Exactly solvable pieces for the spin-1/2 Heisenberg model on a bond-depleted square lattice, J = (1, 2/3, 1/4, 1)

Spins 1/2 sit on an infinite square lattice with 3/10 of its bonds removed. Its 2D cell has five sites (A1, A2, B, C1, C2), and B(−1,1) is B shifted by (−1,1) cells. Each cell's seven bonds form four symmetry classes:
class 1, J₁ = 1: A1–B, A2–B(−1,1) (making three-site paths)
class 2, J₂ = 2/3: A1–C1, A2–C2 (making dimers)
class 3, J₃ = 1/4: A1–A2(1,0) (making dimers)
class 4, J₄ = 1: A1–C2, A2–C1 (making dimers)
H = Σ J Sᵢ·Sⱼ counts each bond once, with ħ = 1. Bound the ground-state energy per site, e.

Decimal bounds are rounded outwards (lower ones down, upper ones up). Gaps and percentages come from the printed numbers.

Let cₖ be the mean of ⟨S·S⟩ over class k. The classes have 2/5, 2/5, 1/5 and 2/5 bonds per site, so e = (2/5)c₁ + (4/15)c₂ + (1/20)c₃ + (2/5)c₄. An operator inequality on a small piece, averaged over its symmetry copies, constrains c₁, c₂, c₃ and c₄ in any state. Minimizing e under such constraints gives a lower bound. A piece's sites are numbered as listed, and a sum of spins shares its letter with its quantum number.

Single bonds allow −3/4 ≤ c₁, c₂, c₃, c₄ ≤ 1/4, so e ≥ −67/80, with the optimum c = (−3/4, −3/4, −3/4, −3/4).

Stars.
(a) On the two-arm star {A1, B, C2}, K = S₂+S₃ and T = S₁+K give S₁·K = (1/2)T(T+1) − (1/2)K(K+1) − 3/8, with minimum −1 at (K, T) = (1, 1/2) (next 0 at (0, 1/2), then 1/2 at (1, 3/2)). Its bonds 1–2 (class 1) and 1–3 (class 4) give c₁ + c₄ ≥ −1, which the last optimum's −3/2 violates.
(b) On the three-arm star {A1, B, C1, C2}, K = S₂+S₃+S₄ and T = S₁+K give S₁·K = (1/2)T(T+1) − (1/2)K(K+1) − 3/8, with minimum −5/4 at (K, T) = (3/2, 1) (next −3/4 at (1/2, 0), then 1/4 at (1/2, 1)). Its bonds 1–2 (class 1), 1–3 (class 2) and 1–4 (class 4) give c₁ + c₂ + c₄ ≥ −5/4, which the last optimum's −9/4 violates.
(c) The three-arm star {A1, B, C2, A2(1,0)} has the levels of (b). Its bonds 1–2 (class 1), 1–4 (class 3) and 1–3 (class 4) give c₁ + c₃ + c₄ ≥ −5/4, which the last optimum's −9/4 violates.
By (a), (b) and (c), e = (1/12)(c₁ + c₄) + (4/15)(c₁ + c₂ + c₄) + (1/20)(c₁ + c₃ + c₄) ≥ −1/12 − 1/3 − 1/16 = −23/48, now at c = (−1/4, −1/4, −1/4, −3/4).

Complete multipartite pieces.
(d) On the square {A1, A2, C1, C2} (opposite corners first), K = S₁+S₂, L = S₃+S₄ and T = K+L give K·L = (1/2)T(T+1) − (1/2)L(L+1) − (1/2)K(K+1), with minimum −2 at (K, L, T) = (1, 1, 0) (next −1 at (1, 1, 1)). Its bonds 1–3, 2–4 (class 2) and 1–4, 2–3 (class 4) give 2c₂ + 2c₄ ≥ −2, which the last optimum's −2 just meets.
They gain nothing, as c = (−1/4, −1/4, −1/4, −3/4) still satisfies the one inequality kept for these pieces.

Trial states give upper bounds.
Put B, C1 and C2 down and A1 and A2 up, reversing with each step along the first or second axis. Then 2 of 2, 2 of 2, 1 of 1 and 2 of 2 bonds are antiparallel, so c = (−1/4, −1/4, −1/4, −1/4) and e ≤ −67/240 < −0.2791.
On each antiparallel bond of class 1, 2 or 4, with i up and j down, now apply exp(−2iθ SˣᵢSʸⱼ), and write s = sin θ, u = cos θ. These gates commute, and a partner of spin S shortens a site's mean spin by u^(2S). Summing 2S over a site's partners gives m = 3 (A1, A2) and 2 (B, C1, C2). With g = uᵐ⁻¹, a gated bond's ⟨S·S⟩ is multiplied by gᵢgⱼ + s(gᵢ + gⱼ), and any other's by u^(2S) for each partner that its ends don't share:
  c₁ = −(1/4)u³ − (1/4)su − (1/4)su²
  c₂ = −(1/4)u³ − (1/4)su − (1/4)su²
  c₃ = −(1/4)u⁶
  c₄ = −(1/4)u³ − (1/4)su − (1/4)su²
At s = 0.41, c ≈ (−0.36845, −0.36845, −0.14393, −0.36845) and e ≤ −0.4002.
Or isolate the two-arm star {A1, B, C2} and the bond {A2, C1}, repeated in every cell. Rotation-averaged ground states make all other bonds vanish. On {A1, B, C2}, the levels are those of (a). So e ≤ (−1 − 3/4)/5 = −7/20 = −0.35.

Each row keeps the pieces above it, except in the last column. Gaps run from the exact fractions above to the −0.4002 of the gated state, relative to its magnitude.
pieces added | inequalities kept for these pieces (the strongest for each left side) | e ≥ | gap | e ≥ from these and single bonds
single bonds | 8 | −0.8375 | 109% | −0.8375
stars | 12 | −0.4792 | 20% | −0.4792
complete multipartite pieces | 1 | −0.4792 | 20% | −0.7042
The last column also rests on:
  for complete multipartite pieces, e = (2/5)c₁ + (1/20)c₃ + (2/15)c₄ + (2/15)(2c₂ + 2c₄) ≥ −3/10 − 3/80 − 1/10 − 4/15 = −169/240
Of the inequalities kept in all rows together, nine aren't printed above, as no bound in the table needs them.

So −0.4792 ≤ e ≤ −0.4002. The gated state leaves slack 0.2631 in (a), 0.1447 in (b) and 0.3692 in (c). Multiplied by 1/12, 4/15 and 1/20, that is 28%, 49% and 23% of the gap of 0.0790. With e ≤ −0.4002, the inequalities above force c₁ ≤ −0.024; c₂ ≤ 0.047.

Varying J₂ alone also uses:
  c₁ + c₂ + c₃ + c₄ ≥ −3/2, from equal weights on the four-arm star {A1, B, C1, C2, A2(1,0)}
The bound is then a broken line:
J₂ | optimal c | e ≥
0 to 1 | (−1/4, −1/4, −1/4, −3/4) | −33/80 − (1/10)J₂
1 to 2 | (−1/4, −3/4, −1/4, −1/4) | −17/80 − (3/10)J₂